The Neumann gap of a polyomino of 18 squares

· · A B · ·
· · · C · ·
· D E F G ·
· H I J K ·
L M N O P Q
· · R · · ·

With ∂ψ/∂n = 0 on the boundary of these 18 unit squares, the continuum −∇² has λ₁ = 0. Bound λ₂. Where is its eigenfunction steepest?

Bounds are rounded outwards (lower ones down, upper ones up). Widths come from the printed bounds.

Let m be the mean of ψ on a square. Over adjacent pairs, Σ(m − m′)² ≤ ∫|∇ψ|², and the variance within the squares is at most ∫|∇ψ|²/π². Adding the variances between and within them gives 1/λ₂ ≤ 1/a + 1/π², where a is the gap of the squares' graph Laplacian.

Dropping DH, EI, GK, MN, NO and OP leaves a tree. Join every pair of squares by its path. By Cauchy–Schwarz, 18/a is at most the largest total length of the paths through one link.

link | smaller side | sizes | each side's summed distances to it | total length
FJ | ABCDEFG | 7, 11 | 10, 22 | 7×11 + 11×10 + 7×22 = 341
IJ | HILMNR | 6, 12 | 9, 24 | 6×12 + 12×9 + 6×24 = 324
HI | HLM | 3, 15 | 3, 39 | 3×15 + 15×3 + 3×39 = 207
CF | ABC | 3, 15 | 3, 37 | 3×15 + 15×3 + 3×37 = 201
JK | KPQ | 3, 15 | 3, 33 | 3×15 + 15×3 + 3×33 = 189
HM | LM | 2, 16 | 1, 54 | 2×16 + 16×1 + 2×54 = 156
BC | AB | 2, 16 | 1, 52 | 2×16 + 16×1 + 2×52 = 152
KP | PQ | 2, 16 | 1, 48 | 2×16 + 16×1 + 2×48 = 144
IN | NR | 2, 16 | 1, 42 | 2×16 + 16×1 + 2×42 = 132
EF | DE | 2, 16 | 1, 40 | 2×16 + 16×1 + 2×40 = 128
LM | L | 1, 17 | 0, 70 | 17 + 70 = 87
AB | A | 1, 17 | 0, 68 | 17 + 68 = 85
PQ | Q | 1, 17 | 0, 64 | 17 + 64 = 81
NR | R | 1, 17 | 0, 58 | 17 + 58 = 75
DE | D | 1, 17 | 0, 56 | 17 + 56 = 73
FG | G | 1, 17 | 0, 42 | 17 + 42 = 59
JO | O | 1, 17 | 0, 38 | 17 + 38 = 55

So a ≥ 18/341 and λ₂ ≥ 0.0525. The full Laplacian has the diagonal (1, 2, 2, 2, 3, 4, 2, 3, 4, 4, 3, 1, 3, 4, 3, 3, 1, 1). With 0.177 taken off it, the pivots are 0.823, 0.608, 0.178, 1.82, 2.27, −2.23, 2.27, 2.16, 2.78, 3.95, 2.23, 0.823, 1.03, 2.03, 1.95, 1.77, 0.258, 0.012. Only F's is negative, so a > 0.177 and λ₂ ≥ 0.173. From above, try a bilinear ψ with these corner values:

  ·   ·  23  23  21   ·   ·
  ·   ·  24  19  17   ·   ·
  ·  −4  −3   5   6   2   ·
  ·  −5  −4  −1   0   1   ·
−10  −8  −6  −4  −3  −3  −4
 −9  −9  −8  −6  −4  −4  −4
  ·   ·  −8  −8   ·   ·   ·

Summed from A to R, ∫|∇ψ|² = (76 + 120 + 948 + 12 + 280 + 222 + 112 + 52 + 76 + 60 + 76 + 10 + 28 + 48 + 28 + 6 + 4 + 16)/6 = 1087/3, ∫ψ² = (17854 + 14460 + 5442 + 582 + 154 + 336 + 232 + 1216 + 544 + 174 + 94 + 2920 + 2176 + 1320 + 664 + 444 + 508 + 2032)/36 = 12788/9 and ∫ψ = −1/2. Without its mean, ψ gives λ₂ ≤ 0.256. On triangles of diameter h, Crouzeix–Raviart elements with Liu's correction, and conforming linear ones, give these lower and upper bounds:

h | edges | lower | upper | width/upper | time
1 | 121 | 0.197 | 0.255 | 23% | 10 ms
1/2 | 458 | 0.211 | 0.235 | 10% | 20 ms
1/4 | 1780 | 0.2179 | 0.2268 | 3.9% | 50 ms
1/8 | 7016 | 0.2204 | 0.2240 | 1.6% | 0.3 s (also bounding λ₃ to λ₆)

As the last mesh also gives λ₃ ≥ 0.407, the level is simple. An accurate trial state spends these percentages of its kinetic energy in each square, uncertified:

 ·  ·  4  9  ·  ·
 ·  ·  · 40  ·  ·
 ·  1  8 17  4  ·
 ·  2  3  4  3  ·
<1  1  2  1  1 <1
 ·  · <1  ·  ·  ·

B, C and F take 66% of it, on 17% of the area.